Two-sided bounds on the three lowest P° levels of charges −1, −2/3, +2 with masses 2, 1, ∞

Particles 1, 2 and 3 have charges −1, −2/3, +2 and masses 2, 1, ∞, and move in continuous space. With ħ = 1,
H = p₁²/4 + p₂²/2 − 2/r₁ − 4/(3r₂) + 2/(3r₁₂),
where r₁ and r₂ are measured from particle 3.
The P° sector has L = 1 and odd parity. Its continuum starts at E∞ = −4, the 1s energy of the pair (1, 3). Enclose its lowest levels E₁ ≤ E₂ ≤ E₃, relative to the binding energies Bₖ = E∞ − Eₖ.

Bounds and the final ranges are rounded outwards (lower ends down, upper ends up). Gaps, shortfalls and percentages come from the printed numbers, unless stated otherwise.

Dropping the repulsion. Removing the positive term 2/(3r₁₂) lowers every level and leaves the hydrogenic energies −4/n₁² − 8/(9n₂²), of which those with both particles above 1s lie in the continuum. So E₁ ≥ −4.2222223 (1s2p), E₂ ≥ −4.0987655 (1s3p), E₃ ≥ −4.0555556 (1s4p) and E₄ ≥ −4.0355556 (1s5p). Particle 1's orbital is named first. The radial functions begin 1s ∝ exp(−4r₁), 2p ∝ r₂ exp(−(2/3)r₂), 3p ∝ r₂(1 − (2/9)r₂) exp(−(4/9)r₂), 4p ∝ r₂(1 − (1/3)r₂ + (1/45)r₂²) exp(−(1/3)r₂) and 5p ∝ r₂(1 − 0.4r₂ + 0.0427r₂² − 0.00126r₂³) exp(−(4/15)r₂).

Bazley's projection. Part of the repulsion can be put back: summed over the lowest j of these states, Cauchy–Schwarz gives 1/r₁₂ ≥ Σ |m⟩(D⁻¹)ₘₙ⟨n| with Dₘₙ = ⟨m|r₁₂|n⟩. For 1s2p, 1s3p, 1s4p and 1s5p,
D ≈ [3.77, −1.32, −0.552, −0.333; −1.32, 9.38, −2.82, −1.15; −0.552, −2.82, 17.3, −4.78; −0.333, −1.15, −4.78, 27.4],
(2/3)D⁻¹ ≈ [0.190, 0.0313, 0.0128, 0.00586; 0.0313, 0.0811, 0.0160, 0.00658; 0.0128, 0.0160, 0.0439, 0.00849; 0.00586, 0.00658, 0.00849, 0.0262],
whose diagonal keeps 86%, 82%, 79% and 74% of their mean repulsions 0.222, 0.0987, 0.0555 and 0.0355. Adding such a matrix, unrounded, to the j energies and diagonalizing gives the bounds below, for some of the j tried. States left out keep their energies, and are named in brackets where they set a bound.
j | up to | E₁ ≥ | E₂ ≥ | E₃ ≥ | E₄ ≥
1 | 1s2p | −4.0987655 (1s3p) | −4.0555556 (1s4p) | −4.0454259 | −4.0355556 (1s5p)
2 | 1s3p | −4.0570386 | −4.0555556 (1s4p) | −4.0355556 (1s5p) | −4.0246914 (1s6p)
3 | 1s4p | −4.0570386 | −4.0355556 (1s5p) | −4.0249784 | −4.0246914 (1s6p)
4 | 1s5p | −4.0570341 | −4.0251839 | −4.0246914 (1s6p) | −4.0181406 (1s7p)
5 | 1s6p | −4.0570294 | −4.0251839 | −4.0181406 (1s7p) | −4.0141023
6 | 1s7p | −4.0570256 | −4.0251839 | −4.0141043 | −4.0138889 (1s8p)
7 | 1s8p | −4.0570228 | −4.0251839 | −4.0141043 | −4.0109740 (1s9p)
8 | 1s9p | −4.0570207 | −4.0251839 | −4.0141043 | −4.0090009
14 | 1s15p | −4.0570148 | −4.0251836 | −4.0141043 | −4.0090009

Temple and Lehmann. Take the bound on E₄, rounded down, as ρ = −4.00901. No level lies between E₃ and ρ, so (H − E₃)(H + 4.00901) ≥ 0. Any ψ with ⟨H⟩ < −4.00901 and variance σ² then gives E₃ ≥ ⟨H⟩ − σ²/(−4.00901 − ⟨H⟩). Temple's bound uses the third Rayleigh–Ritz function, and Lehmann's the function that maximizes the right-hand side, among
ψ = [w₂P(Ω) + w₁P(Ω − 2)] exp(−4r₁ − 0.13r₂) + [w₂P(Ω − 2) + w₁P(Ω − 3)] exp(−4r₁ − 0.72r₂) + [w₂P(Ω − 1) + w₁P(Ω − 2)] exp(−4.6r₁ − 4.6r₂),
where wⱼ = xⱼ + iyⱼ, and each P(n) is any polynomial of degree n in r₁, r₂, r₁₂ (absent for n < 0). For φ = w₂ exp(−4r₁ − 0.13r₂), with θᵢ the angle at particle i,
Hφ/φ ≈ −4.00845 − 1.07/r₂ + 2/(3r₁₂),
[H, r₁₂]φ/φ ≈ −2.5/r₁₂ + 2 cos θ₁ + 0.13 cos θ₂ + w₁/(w₂r₁₂),
so a factor 1 + (4/9)r₁₂ cancels φ's pole at r₁₂ = 0. The table gives the Ritz upper bound, that function's variance, the two lower bounds, and the gap from Lehmann to Ritz.
Ω | terms | Ritz | σ² | Temple | Lehmann | gap/B₃ | seconds
1 | 5 | −0.027 | 5.34 | – | – | – | 0.01
2 | 17 | −4.01283 | 1.45e-4 | −4.051 | −4.0151 | 0.16 | 0.04
3 | 43 | −4.01376 | 9.37e-5 | −4.034 | −4.01418 | 0.030 | 0.1
4 | 89 | −4.01388 | 1.11e-5 | −4.0162 | −4.01402 | 0.010 | 0.4
5 | 161 | −4.0138957 | 4.62e-7 | −4.013991 | −4.013916 | 0.0015 | 1
6 | 265 | −4.01389587 | 3.27e-8 | −4.0139026 | −4.0138975 | 1.2e-4 | 4
Up to Ω = 1 the Ritz value exceeds −4.00901, so no lower bound is given. Interval arithmetic certifies −4.0138975 ≤ E₃ ≤ −4.01389587, and the upper bound gives the scale B₃ ≈ 0.01390.

A certificate of 10 terms:
ψ = (1 − 0.36r₂ + 0.033r₂² − 0.00077r₂³ − 0.000000095r₂r₁₂²) w₂ exp(−4r₁ − 0.13r₂) + (−1.5 − 0.79r₂ − 0.044r₁₂) w₂ exp(−4r₁ − 0.72r₂) + (−0.41 − 2.9r₂r₁₂) w₂ exp(−4.6r₁ − 4.6r₂)
has ⟨H⟩ ≈ −4.011067 and σ² ≈ 6.47e-6. Subtracting 6.47e-6/0.002057 gives E₃ ≥ −4.01422, which is 0.023 B₃ short of the upper bound. Refitting without each term in turn, with unrounded coefficients, multiplies the shortfall by 1.1, 1.2, 1.7, 2.6, 1.0, 1.6, 1.3, 1.0, 1.0, 1.0. With so few terms the bound is still weaker than Bazley's −4.0141043.

Uncertified moments of three trial functions for E₃, where a cusp is the mean logarithmic slope of ψ at contact:
function | Ritz, Ω = 2 | Lehmann, Ω = 2 | Ritz, Ω = 6
⟨r₁⟩ | 0.3750 | 0.3750 | 0.3750
⟨r₂⟩ | 44.91 | 45.14 | 34.48
⟨r₁₂⟩ | 44.91 | 45.14 | 34.48
⟨1/r₁₂⟩ | 0.02882 | 0.02510 | 0.04169
cusp in r₁ (Kato's value: −4) | −4.000 | −4.000 | −4.000

Level 2. The lower bound on E₃, rounded down, now serves as ρ = −4.0139, with
ψ = [w₂P(Ω) + w₁P(Ω − 2)] exp(−4r₁ − 0.17r₂) + [w₂P(Ω − 2) + w₁P(Ω − 3)] exp(−4r₁ − 0.82r₂) + [w₂P(Ω − 1) + w₁P(Ω − 2)] exp(−4.6r₁ − 4.6r₂). Its first term has Hφ/φ ≈ −4.01445 − 0.993/r₂ + 2/(3r₁₂).
Ω | terms | Ritz | σ² | Temple | Lehmann | gap/B₂ | seconds
1 | 5 | −4.0227 | 5.31e-5 | −4.0288 | −4.0270 | 0.17 | 0.01
2 | 17 | −4.0244 | 1.63e-4 | −4.040 | −4.0255 | 0.045 | 0.04
3 | 43 | −4.024696 | 3.19e-5 | −4.0277 | −4.024741 | 0.0018 | 0.1
4 | 89 | −4.0247071 | 3.32e-6 | −4.02502 | −4.0247169 | 4.0e-4 | 0.4
5 | 161 | −4.0247074 | 2.51e-7 | −4.024731 | −4.0247126 | 2.1e-4 | 1
6 | 265 | −4.02470743 | 1.92e-8 | −4.0247093 | −4.02470809 | 2.7e-5 | 4
At Ω = 2, by the unrounded values, Lehmann gives up about 0.0056 in ⟨H⟩ to cut σ² from 1.63e-4 to 3.28e-5. So −4.02470809 ≤ E₂ ≤ −4.02470743, and the upper bound gives the scale B₂ ≈ 0.02471.

A certificate of 9 terms:
ψ = (1 − 0.31r₂ − 0.0028r₁₂ + 0.0052r₂² + 0.0001r₁₂² + 0.00091r₂³ − 0.000000024r₁r₂²) w₂ exp(−4r₁ − 0.17r₂) + (−0.9 − 0.45r₂) w₂ exp(−4r₁ − 0.82r₂)
has ⟨H⟩ ≈ −4.0171562 and σ² ≈ 2.4736e-5. Subtracting 2.4736e-5/0.0032562 gives E₂ ≥ −4.024753, which is 0.0018 B₂ short of the upper bound. Refitted without each term in turn, the shortfall grows by factors of 1.6, 2.6, 1.2, 1.2, 1.3, 13, 1.0, 2.3, 1.6.

Lehmann's bound on E₂ at Ω = 4, with other proved values of ρ, each rounded down, and its shortfall from the upper bound −4.02470743:
level that ρ bounds, and how | ρ | E₂ ≥ | shortfall/B₂
E₃, Bazley, j = 4 | −4.0246914 | −4.056 | 1.3
E₃, Bazley, j = 14 | −4.0142 | −4.02482 | 0.0046
E₃, as above | −4.0139 | −4.0247169 | 3.8e-4

Level 1. The lower bound on E₂, rounded down, now serves as ρ = −4.0248, with
ψ = [w₂P(Ω) + w₁P(Ω − 2)] exp(−4r₁ − 0.56r₂) + [w₂P(Ω − 1) + w₁P(Ω − 2)] exp(−4.6r₁ − 4.6r₂). Its first term has Hφ/φ ≈ −4.1568 − 0.213/r₂ + 2/(3r₁₂).
Ω | terms | Ritz | σ² | Temple | Lehmann | gap/B₁ | seconds
0 | 1 | −4.0299 | 0.00678 | −5.4 | −5.4 | 25 | 0.01
1 | 5 | −4.0518 | 0.00171 | −4.116 | −4.076 | 0.44 | 0.01
2 | 16 | −4.0550 | 7.29e-4 | −4.080 | −4.0589 | 0.070 | 0.04
3 | 38 | −4.055528 | 1.59e-4 | −4.0608 | −4.05626 | 0.013 | 0.1
4 | 75 | −4.055596 | 3.47e-5 | −4.0568 | −4.05572 | 0.0022 | 0.3
5 | 131 | −4.055604 | 3.66e-6 | −4.05573 | −4.055620 | 2.9e-4 | 0.9
6 | 210 | −4.0556050 | 5.81e-7 | −4.055624 | −4.0556069 | 3.4e-5 | 3
At Ω = 2, by the unrounded values, Lehmann gives up about 3.6e-4 in ⟨H⟩ to cut σ² from 7.29e-4 to 1.25e-4. So −4.0556069 ≤ E₁ ≤ −4.0556050, and the upper bound gives the scale B₁ ≈ 0.05561.

A certificate of 8 terms:
ψ = (1 + 0.24r₂ + 0.12r₁₂ − 0.000094r₁r₂ − 0.016r₁₂² + 0.025r₂²r₁₂ − 0.026r₂r₁₂² + 0.0096r₁₂³) w₂ exp(−4r₁ − 0.56r₂)
has ⟨H⟩ ≈ −4.05542 and σ² ≈ 1.10e-4. Subtracting 1.10e-4/0.03062 gives E₁ ≥ −4.0591, which is 0.063 B₁ short of the upper bound. Refitted without each term in turn, the shortfall grows by factors of 7.0, 3.1, 1.8, 1.0, 1.4, 3.0, 1.7, 1.4. With so few terms the bound is still weaker than Bazley's −4.0570148.

What mattered for E₁. With the space at Ω = 4 restricted in one way at a time, the unrounded bounds lie this far from the unrounded Ritz value at Ω = 6, in units of B₁:
restriction | terms | Ritz above | Lehmann below
full space | 75 | 1.5e-4 | 0.0020
without exp(−4.6r₁ − 4.6r₂) | 45 | 2.4e-4 | 0.013
no r₁₂ in P | 37 | 5.6e-4 | 0.071
even powers of r₁₂ in P | 49 | 2.3e-4 | 0.035
P linear in r₁₂ | 59 | 1.6e-4 | 0.0051
P quadratic in r₁₂ | 70 | 1.5e-4 | 0.0021
only the factor w₂ | 55 | 1.9e-4 | 0.0080
exact cusps for each factor and exponential | 46 | 6.0e-4 | 0.056

Bazley's slack. At j = 14, with an eigenvector of about 0.781 1s2p − 0.624 1s3p − 0.013 1s5p − 0.0095 1s6p + …, the bound E₁ ≥ −4.0570148 falls short of the best upper bound by 0.025 B₁. By the unrounded bounds, adding the single state 2s2p recovers 0.16% of the shortfall, 2p2s 3.4%, 2s3p 0.0018%, 2p3s 0.031%, 2p3d 3.2% and 3s2p 0.018%. These gains needn't add, and these states together recover 6.8%.

What follows. Far out, particle 2 feels −2/(3r), so B = 2/(9ν²) defines an effective quantum number ν. The last 3 columns show how far each lower bound falls short of the best upper one, divided by that level's scale.
k | Bₖ | ν | no repulsion | Bazley | Lehmann
1 | 0.0556050 to 0.0556069 | 1.99907 to 1.99912 | 3.0 | 0.025 | 3.4e-5
2 | 0.02470743 to 0.02470809 | 2.9989 to 2.9991 | 3.0 | 0.019 | 2.7e-5
3 | 0.01389587 to 0.01389750 | 3.9987 to 3.9990 | 3.0 | 0.015 | 1.2e-4